Rydberg blockade on a 22-site patch of the square lattice, at detuning Δ = 2

22 atoms sit on a square grid of spacing 1 (dots are empty):
  .  1  2  3  4  .
  .  5  6  7  8  .
  9 10 11 12 13 14
  . 15 16 17 18  .
  . 19 20 21 22  .
A radius of 1.2 blockades 33 pairs. No such pair may be doubly excited. In units of half the Rabi frequency, H = −Σ σˣᵢ − Δk on the allowed configurations, where k counts excited atoms and Δ = 2. Bound the lowest energy E₀.

Bounds, including those on Hψ/ψ, ⟨k⟩ and the cliques' levels, are rounded outwards (lower ones down, upper ones up). Widths come from the printed bounds.

Keeping the blockade only inside the cliques {1,5}, {2,6}, {3,4}, {7,8}, {9,10}, {11,12}, {13,14}, {15,16}, {17,21}, {18,22}, {19,20} enlarges the space, which can only lower the energy. Each clique is then a superatom whose drive grows as √size, with lowest level −(2 + √(4 + 4×2))/2 > −2.733, so E₀ ≥ −11×2.733 = −30.063.

Off-diagonal elements are ≤ 0, so E₀ ≥ min Hψ/ψ for any ψ > 0 (Barta). The N(k) configurations with k excitations leave at most F(k) atoms free to be excited. Take ψ = 1.36ᵏ. Then Hψ/ψ (last column) is lowest for an excited set that leaves the most free:
k | N | such a set | its free atoms | F | −k/1.36 − 2k − 1.36F ≥
0 | 1 | {} | {1…22} | 22 | −29.92
1 | 22 | {9} | {1…8,11…22} | 20 | −29.94
2 | 198 | {9,14} | {1…8,11,12,15…22} | 18 | −29.96
3 | 956 | {1,9,14} | {3,4,6,7,8,11,12,15…22} | 15 | −28.61
4 | 2736 | {1,3,8,14} | {6,9,10,11,12,15…22} | 13 | −28.63
5 | 4856 | {1,3,6,8,14} | {9,10,12,15…22} | 11 | −28.64
6 | 5447 | {1,3,6,8,9,14} | {12,15…22} | 9 | −28.66
7 | 3862 | {1,3,6,8,9,12,14} | {15,16,18…22} | 7 | −28.67
8 | 1700 | {1,3,6,8,9,12,14,18} | {15,16,19,20,21} | 5 | −28.69
9 | 446 | {1,3,6,8,9,12,14,16,19} | {18,21,22} | 3 | −28.7
10 | 64 | {1,3,6,8,12,14,16,18,19,21} | {9,10} | 2 | −30.08
11 | 4 | {1,3,6,8,9,12,14,16,18,19,21} | {} | 0 | −30.09
So this ψ gives E₀ ≥ −30.09. From above, ψ = 2.8ᵏ weights the rows by N×7.84ᵏ, mostly k = 7 (4.2%), k = 8 (14.6%), k = 9 (30.0%), k = 10 (33.8%) and k = 11 (16.5%). The unrounded weights give ⟨k⟩ ≥ 9.411, so E₀ ≤ −(2 + 2/2.8)⟨k⟩ ≤ −25.54.

Now let ψ be any function of k. Barta gives E₀ ≥ −29.05 if every ratio r(k) = ψ(k+1)/ψ(k) has F(k)r(k) ≤ 29.05 − 2k − k/r(k−1). Rounding each down:
  r(0) = 29.05/22 → 1.3204
  r(1) = (29.05 − 2 − 1/1.3204)/20 → 1.3146
  r(2) = (29.05 − 4 − 2/1.3146)/18 → 1.3071
  r(3) = (29.05 − 6 − 3/1.3071)/15 → 1.3836
  r(4) = (29.05 − 8 − 4/1.3836)/13 → 1.3968
  r(5) = (29.05 − 10 − 5/1.3968)/11 → 1.4063
  r(6) = (29.05 − 12 − 6/1.4063)/9 → 1.4203
  r(7) = (29.05 − 14 − 7/1.4203)/7 → 1.4459
  r(8) = (29.05 − 16 − 8/1.4459)/5 → 1.5034
  r(9) = (29.05 − 18 − 9/1.5034)/3 → 1.6878
  r(10) = (29.05 − 20 − 10/1.6878)/2 → 1.5625
and finally 29.05 − 22 − 11/1.5625 ≈ 0.010 ≥ 0. This is a tridiagonal eigenproblem with squared off-diagonals (k+1)F(k) = 22, 40, 54, 60, 65, 66, 63, 56, 45, 30, 22. Rayleigh's upper bound replaces F(k) by its mean (k+1)N(k+1)/N(k), giving 22, 2²×198/22 ≈ 36.0, 3²×956/198 ≈ 43.5, 4²×2736/956 ≈ 45.8, 5²×4856/2736 ≈ 44.4, 6²×5447/4856 ≈ 40.4, 7²×3862/5447 ≈ 34.7, 8²×1700/3862 ≈ 28.2, 9²×446/1700 ≈ 21.3, 10²×64/446 ≈ 14.3, 11²×4/64 ≈ 7.56.

Barta's and Rayleigh's bounds, each optimized separately, with parameters counted after symmetry and widths relative to the 4.9018 that driving provably gains below −22:
  ψ(k), from the two tridiagonal eigenvalues (11 parameters): [−29.0489, −25.5824], 71%
  a factor per excited atom (7 parameters): [−30.0526, −25.8904], 85%
  × a function of k (17 parameters, 0.2 s): [−28.8064, −25.8971], 59%
  × a factor per free atom (23 parameters, 0.6 s): [−27.1994, −26.6779], 11%
  × pair factors at distance 2 in the blockade graph (37 parameters, 0.7 s): [−27.0850, −26.7381], 7.1%
  eigenvector (all 20,292 configurations): [−26.9019, −26.9018]

Eigenvectors also give E₀ ≥ −24.6175 at Δ = 1.75 and −29.2528 at 2.25. By concavity in Δ, the ground state's ⟨k⟩ lies between 4(26.9018 − 24.6175) = 9.1372 and 4(29.2528 − 26.9018) = 9.404.